Temple and Schur bounds for Ni₄Fe as a bow tie

Site 1 is Fe³⁺ (s = 5/2); sites 2, 3, 4, 5 are Ni²⁺ (s = 1). H = Σ J Sᵢ·Sⱼ over 6 bonds (model values, cm⁻¹):
J = 12 on 4–5
J = 10 on 1–2, 1–3, 1–5
J = 9 on 1–4
J = 8 on 2–3
Bound E(S), the lowest energy of total spin S, and find the ground state's spin.

Bounds are rounded outwards (lower ones down, upper ones up), and the squared elements w and the terms of Schur's sum are rounded up. Errors and differences come from the printed numbers.

With S(…) summing spins, H is H₀ = 8 S₂·S₃ + 12 S₄·S₅ + 10 S₁·S(2,3,4,5) plus V = −S₁·S₄. If S(2,3), S(4,5) and S(2,3,4,5) have spins a, b and c, H₀ has Kambe's levels ε = 4 a(a+1) + 6 b(b+1) − 5 c(c+1) + 5 S(S+1) − 83.75. Also −S₁·S₄ ≥ −(5/2)×1 = −2.5.

By Weyl, a sector's nth level is at least its nth ε − 2.5; ρ is this bound for n = 2. Its first Kambe state has ⟨H⟩ = η ≥ E, where each bond of V adds J × projection factors × the dot product of the groups it joins. V's squared elements w to other states follow from 6j symbols, and only nonzero ones are listed. Temple gives E ≥ η − Σw/(ρ − η) if η < ρ. The Schur complement gives E ≥ L if L < ρ and Σ w/(ε − 2.5 − L) ≤ η − L.

S = 1/2, 9 multiplets: (a, b, c) = (2, 1, 3) at ε = −104, (1, 2, 3) at −96, (1, 1, 2) at −90, (2, 0, 2) at −86, …
  η = −104 − 1×(1/6)×(−10) = −307/3, between −102.33334 and −102.33333, and ρ = −98.5.
  To (2, 0, 2) at −86: w < 0.3889
  To (2, 2, 3) at −80: w < 1.389
  To (2, 1, 2) at −74: w < 0.09723
  To (2, 2, 2) at −50: w < 0.01389
  Temple: E ≥ −102.33334 − 1.88902/3.83333 ≥ −102.8262.
  Schur: L = −102.435 works, as 0.3889/13.935 + 1.389/19.935 + 0.09723/25.935 + 0.01389/49.935 ≤ 0.02791 + 0.06968 + 0.00375 + 0.00028 = 0.10162 ≤ 0.10166.

S = 3/2, 16 multiplets: (a, b, c) = (2, 2, 4) at ε = −105, (2, 1, 3) at −89, (1, 2, 3) at −81, (1, 1, 2) at −75, …
  η = −105 − 1×(1/4)×(−25/2) = −101.875, and ρ = −91.5.
  To (2, 1, 3) at −89: w < 0.6027
  To (2, 2, 3) at −65: w < 0.3014
  Temple: E ≥ −101.875 − 0.9041/10.375 ≥ −101.9622.
  Schur: L = −101.9415 works, as 0.6027/10.4415 + 0.3014/34.4415 ≤ 0.05773 + 0.00876 = 0.06649 ≤ 0.0665.

Diagonalization certifies −102.419041 ≤ E(1/2) ≤ −102.419040. Errors from that upper end, relative to η − E ≈ −102.33333 + 102.41904 = 0.08571, with Schur and Ritz keeping the lowest Kambe states exactly:
  Weyl: ≥ −106.5 (4761%)
  Temple: ≥ −102.8262 (475%)
  1 to 3 states: ≥ −102.435 (19%), ≤ −102.33333 (100%)
  5 states: ≥ −102.41987 (0.97%), ≤ −102.4127 (7.4%)
  8 states: ≥ −102.419049 (0.011%), ≤ −102.418946 (0.11%)
With the true second level, about −92.738, in place of ρ, Temple's formula would give −102.33333 − 1.88902/9.59533 ≈ −102.5302, an error of 130%.

For other spins Weyl gives E(5/2) ≥ −82.5 from (2, 2, 4), E(7/2) ≥ −47.5 from (2, 2, 4), E(9/2) ≥ −2.5 from (2, 2, 4), and no less for the rest. So S = 1/2 is lowest, by between −101.9415 + 102.41904 = 0.47754 and −101.875 + 102.419041 = 0.544041 cm⁻¹.